Spectral gap of a quantum graph with seven vertices and 13 wires

The wires are AB, AD, CE of length 1; AE, BC, BD, DF, DG of length 2; AG, BE, BF, CF, FG of length 3. The Hamiltonian is −d²/dx², with ψ continuous and outgoing slopes that add up to zero at each vertex, so λ₁ = 0. Bound the gap λ₂. Does deleting a wire raise it or lower it?

Bounds are rounded outwards (lower ones down, upper ones up). Percentages and ratios come from the printed bounds.

No single cut disconnects the graph, so rearrangement compares it with a ring of the same length 28: λ₂ ≥ π²/196 ≥ 0.0503.

From above, take ψ linear on each wire, with A = 0, B = −4, C = −9, D = 4, E = −10, F = 4, G = 12.

wire | ℓ | ∫ψ′² | ∫ψ | ∫ψ²
AB | 1 | 16 | −2 | 16/3
AD | 1 | 16 | 2 | 16/3
AE | 2 | 50 | −10 | 200/3
AG | 3 | 48 | 18 | 144
BC | 2 | 25/2 | −13 | 266/3
BD | 2 | 32 | 0 | 32/3
BE | 3 | 12 | −21 | 156
BF | 3 | 64/3 | 0 | 16
CE | 1 | 1 | −19/2 | 271/3
CF | 3 | 169/3 | −15/2 | 61
DF | 2 | 0 | 8 | 32
DG | 2 | 32 | 16 | 416/3
FG | 3 | 64/3 | 24 | 208
all | 28 | 637/2 | 5 | 3068/3

With its mean removed, λ₂ ≤ (637/2)/(3068/3 − 5²/28) = 26754/85829 ≤ 0.3118.

On all such functions, ∫ψ′² − 0.3∫ψ² has the diagonal (2.133, 1.567, 1.233, 1.8, 1.233, 0.4, 0.3667) and the off-diagonals −1.05 for ℓ = 1, −0.6 for ℓ = 2 and −0.4833 for ℓ = 3. Of its pivots 2.13, 1.05, 0.890, −0.362, 11.3, 0.843, 0.080, one is negative, so these functions' gap exceeds 0.3. The rest of a general ψ vanishes at the vertices, adds its energy without a cross term, and costs at least π²/9. By Cauchy–Schwarz, 1/λ₂ ≤ 1/0.3 + 9/π², so λ₂ ≥ 0.2355. Dividing the wires into equal elements, the same two arguments give:

length | nodes | lower | upper | width/upper | time
1 | 22 | 0.2676 | 0.2751 | 2.7% | 2 ms
1/2 | 50 | 0.2686 | 0.2705 | 0.70% | 3 ms
1/4 | 106 | 0.26890 | 0.26937 | 0.17% | 10 ms
1/8 | 218 | 0.26896 | 0.26909 | 0.048% | 40 ms

On a wire of length ℓ, a solution of energy k² is fixed by its end values, which allows an exact count. The number of levels below k² is Σ⌊kℓ/π⌋ plus the number of negative Gaussian pivots of the vertex matrix with diagonal Σ cot kℓ and off-diagonals −1/sin kℓ.

Here every kℓ is below π, so only the pivots count.

k | pivots, A to G | count
0.51864 | 4.11, 1.97, 1.67, −0.772, 22.0, 1.54, 3.1×10⁻⁵ | 1
0.51865 | 4.11, 1.97, 1.67, −0.772, 21.9, 1.54, −0.00016 | 2

The count alone gives 0.268987 ≤ λ₂ ≤ 0.268998, and its lower bound is 5.3 times the first one.

Deleting a wire removes both a connection and some length. The same count is repeated for each wire.

deleted | trial ψ at its vertices | new λ₂ ≥ | new λ₂ ≤ | change of midpoint
CF | −9, 4 | 0.22203 | 0.22204 | −17%
AG | 0, 12 | 0.24869 | 0.24870 | −7.5%
AE | 0, −10 | 0.22569 | 0.22570 | −16%
BD | −4, 4 | 0.23824 | 0.23825 | −11%
BF | −4, 4 | 0.24676 | 0.24677 | −8.3%
DG | 4, 12 | 0.24349 | 0.24350 | −9.5%
FG | 4, 12 | 0.26559 | 0.26560 | −1.3%
BE | −4, −10 | 0.30636 | 0.30637 | +14%
BC | −4, −9 | 0.27549 | 0.27550 | +2.4%
AB | 0, −4 | 0.23424 | 0.23425 | −13%
AD | 0, 4 | 0.23744 | 0.23745 | −12%
CE | −9, −10 | 0.26222 | 0.26223 | −2.5%
DF | 4, 4 | 0.27415 | 0.27416 | +1.9%

Among these, the largest rise is 14%, for BE, and the largest fall is 17%, for CF.